Positive operators on three qubits: is (A + B)² ≥ A²?

X, Y, Z are Pauli matrices, and a string is a product of them. Show that A and B are nonnegative, and decide whether (A + B)² ≥ A², as it would be for numbers.
  (a) A = 9 + 4Z₁Z₂ − 4Z₁X₃ + Y₁Y₃; B = 5 + 3X₃ + X₁Z₃ − 3Y₂Y₃
  (b) A = 4 − 2Z₁Z₂ − Z₁X₃ + Y₁Y₃; B = 6 − X₃ + 4X₁Z₃ − 4Y₂Y₃
  (c) A = 8 + Z₁Z₂ + 4Z₁X₃ + 3Y₁Y₃; B = 5 − X₃ − X₁Z₃ + 4Y₂Y₃
  (d) A = 8 + 3Z₁Z₂ + 3Z₁X₃ − 3Y₁Y₃; B = 3 − X₃ − X₁Z₃ − 2Y₂Y₃

Bounds are rounded outwards (lower ones down, upper ones up).

(a) A sum Σ aP of mutually anticommuting strings squares to Σ a², so it is at least −√(Σ a²). Splitting the terms into such groups,
  4Z₁Z₂ + Y₁Y₃ ≥ −√(16 + 1) = −√17
  −4Z₁X₃ ≥ −4
and A ≥ 5 − √17 ≥ 0.87. Likewise
  3X₃ + X₁Z₃ − 3Y₂Y₃ ≥ −√(9 + 1 + 9) = −√19
and B ≥ 5 − √19 ≥ 0.64. If A and B commuted, that would settle it. But AB − BA = 8iY₁Z₂Z₃ + 24iZ₁X₂Y₃ + 24iZ₁Y₂Z₃ − 6iY₁Z₃.

Anticommuting pairs drop out of the symmetric product: AB + BA = 90 + 24Z₁Z₂X₃ + 40Z₁Z₂ − 24Z₁ + 2Y₁Y₃ − 38Z₁X₃ − 6Y₁Y₂ + 54X₃ + 18X₁Z₃ − 54Y₂Y₃, and B² = 44 + 30X₃ + 10X₁Z₃ − 30Y₂Y₃. The question is whether M = (A + B)² − A² = AB + BA + B² = 134 + 2H is nonnegative, where H = 12Z₁Z₂X₃ + 20Z₁Z₂ − 12Z₁ + Y₁Y₃ − 19Z₁X₃ − 3Y₁Y₂ + 42X₃ + 14X₁Z₃ − 42Y₂Y₃.

Take the state (unnormalized, with Z = 1 on ↑):
  |↑↑↑⟩ − |↑↓↑⟩ − 6|↓↑↑⟩ + 6|↓↑↓⟩ + 2|↓↓↑⟩ + |↓↓↓⟩ on sites 1, 2 and 3, with ⟨Z₁⟩ = −75/79, ⟨X₃⟩ = −68/79, ⟨X₁Z₃⟩ = −16/79, ⟨Y₁Y₂⟩ = 8/79, ⟨Y₁Y₃⟩ = −10/79, ⟨Z₁Z₂⟩ = −67/79, ⟨Z₁X₃⟩ = 68/79, ⟨Y₂Y₃⟩ = 36/79, ⟨Z₁Z₂X₃⟩ = 76/79
This gives ⟨H⟩ = 12·(76/79) + 20·(−67/79) − 12·(−75/79) − 10/79 − 19·(68/79) − 3·(8/79) + 42·(−68/79) + 14·(−16/79) − 42·(36/79) = −5446/79 ≤ −68.9367. Then ⟨M⟩ = 134 + 2·(−5446/79) = −306/79 ≤ −3.8734, so the inequality is false. M's least eigenvalue (uncertified) is about −4.039.

(b) Grouping the terms,
  −2Z₁Z₂ + Y₁Y₃ ≥ −√(4 + 1) = −√5
  −Z₁X₃ ≥ −1
and A ≥ 3 − √5 ≥ 0.76. Likewise
  −X₃ + 4X₁Z₃ − 4Y₂Y₃ ≥ −√(1 + 16 + 16) = −√33
and B ≥ 6 − √33 ≥ 0.25. But AB − BA = −16iY₁Z₂Z₃ − 16iZ₁X₂Y₃ + 8iZ₁Y₂Z₃ + 2iY₁Z₃.

Now AB + BA = 48 + 4Z₁Z₂X₃ − 24Z₁Z₂ + 2Z₁ + 4Y₁Y₃ − 4Z₁X₃ − 8Y₁Y₂ − 8X₃ + 32X₁Z₃ − 32Y₂Y₃, and B² = 69 − 12X₃ + 48X₁Z₃ − 48Y₂Y₃. The question is whether M = AB + BA + B² = 117 + 2H is nonnegative, where H = 2Z₁Z₂X₃ − 12Z₁Z₂ + Z₁ + 2Y₁Y₃ − 2Z₁X₃ − 4Y₁Y₂ − 10X₃ + 40X₁Z₃ − 40Y₂Y₃.

Take the state:
  2|↑↓↑⟩ + 2|↑↓↓⟩ − 2|↓↑↑⟩ − 2|↓↑↓⟩ − 3|↓↓↑⟩ + 3|↓↓↓⟩ on sites 1, 2 and 3, with ⟨Z₁⟩ = −9/17, ⟨X₃⟩ = −1/17, ⟨X₁Z₃⟩ = ⟨Y₁Y₃⟩ = −12/17, ⟨Y₁Y₂⟩ = −8/17, ⟨Z₁Z₂⟩ = 1/17, ⟨Z₁X₃⟩ = 9/17, ⟨Y₂Y₃⟩ = 12/17, ⟨Z₁Z₂X₃⟩ = −1
This gives ⟨H⟩ = 2·(−1) − 12·(1/17) − 9/17 + 2·(−12/17) − 2·(9/17) − 4·(−8/17) − 10·(−1/17) + 40·(−12/17) − 40·(12/17) = −1015/17 ≤ −59.7058. Then ⟨M⟩ = 117 + 2·(−1015/17) = −41/17 ≤ −2.4117, so the inequality is false. M's least eigenvalue is about −2.637.

(c) Grouping the terms,
  Z₁Z₂ + 3Y₁Y₃ ≥ −√(1 + 9) = −√10
  4Z₁X₃ ≥ −4
and A ≥ 4 − √10 ≥ 0.83. Likewise
  −X₃ − X₁Z₃ + 4Y₂Y₃ ≥ −√(1 + 1 + 16) = −3√2
and B ≥ 5 − 3√2 ≥ 0.75. But AB − BA = −2iY₁Z₂Z₃ − 8iZ₁X₂Y₃ + 32iZ₁Y₂Z₃ + 6iY₁Z₃.

Now AB + BA = 80 − 2Z₁Z₂X₃ + 10Z₁Z₂ − 8Z₁ + 22Y₁Y₃ + 34Z₁X₃ + 24Y₁Y₂ − 16X₃ − 16X₁Z₃ + 64Y₂Y₃, and B² = 43 − 10X₃ − 10X₁Z₃ + 40Y₂Y₃. The question is whether M = AB + BA + B² = 123 + 2H is nonnegative, where H = −Z₁Z₂X₃ + 5Z₁Z₂ − 4Z₁ + 11Y₁Y₃ + 17Z₁X₃ + 12Y₁Y₂ − 13X₃ − 13X₁Z₃ + 52Y₂Y₃.

Take the state:
  3|↑↑↑⟩ − 2|↑↑↓⟩ + 2|↑↓↓⟩ + 4|↓↑↑⟩ + 5|↓↑↓⟩ − 3|↓↓↑⟩ + |↓↓↓⟩ on sites 1, 2 and 3, with ⟨Z₁⟩ = −1/2, ⟨X₃⟩ = 11/34, ⟨X₁Z₃⟩ = 10/17, ⟨Y₁Y₂⟩ = 21/34, ⟨Y₁Y₃⟩ = ⟨Z₁Z₂X₃⟩ = −29/34, ⟨Z₁Z₂⟩ = −11/34, ⟨Z₁X₃⟩ = −23/34, ⟨Y₂Y₃⟩ = −25/34
This gives ⟨H⟩ = 29/34 + 5·(−11/34) − 4·(−1/2) + 11·(−29/34) + 17·(−23/34) + 12·(21/34) − 13·(11/34) − 13·(10/17) + 52·(−25/34) = −2119/34 ≤ −62.3235. Then ⟨M⟩ = 123 + 2·(−2119/34) = −28/17 ≤ −1.6470, so the inequality is false. M's least eigenvalue is about −1.941.

(d) Grouping the terms,
  3Z₁Z₂ − 3Y₁Y₃ ≥ −√(9 + 9) = −3√2
  3Z₁X₃ ≥ −3
and A ≥ 5 − 3√2 ≥ 0.75. Likewise
  −X₃ − X₁Z₃ − 2Y₂Y₃ ≥ −√(1 + 1 + 4) = −√6
and B ≥ 3 − √6 ≥ 0.55. But AB − BA = −6iY₁Z₂Z₃ + 12iZ₁X₂Y₃ − 12iZ₁Y₂Z₃ − 6iY₁Z₃.

Now AB + BA = 48 − 6Z₁Z₂X₃ + 18Z₁Z₂ − 6Z₁ − 24Y₁Y₃ + 24Z₁X₃ + 12Y₁Y₂ − 16X₃ − 16X₁Z₃ − 32Y₂Y₃, and B² = 15 − 6X₃ − 6X₁Z₃ − 12Y₂Y₃. The question is whether M = AB + BA + B² = 63 + 2H is nonnegative, where H = −3Z₁Z₂X₃ + 9Z₁Z₂ − 3Z₁ − 12Y₁Y₃ + 12Z₁X₃ + 6Y₁Y₂ − 11X₃ − 11X₁Z₃ − 22Y₂Y₃.

Take the state:
  3|↓↑↑⟩ + 3|↓↑↓⟩ + |↓↓↑⟩ − |↓↓↓⟩ on sites 1, 2 and 3, with ⟨Z₁⟩ = ⟨Z₁Z₂X₃⟩ = −1, ⟨X₃⟩ = 4/5, ⟨X₁Z₃⟩ = ⟨Y₁Y₂⟩ = ⟨Y₁Y₃⟩ = 0, ⟨Z₁Z₂⟩ = ⟨Z₁X₃⟩ = −4/5, ⟨Y₂Y₃⟩ = 3/5
This gives ⟨H⟩ = −3·(−1) + 9·(−4/5) − 3·(−1) + 12·(−4/5) − 11·(4/5) − 22·(3/5) = −164/5 = −32.8. Then ⟨M⟩ = 63 + 2·(−32.8) = −2.6, so the inequality is false. M's least eigenvalue is about −2.821.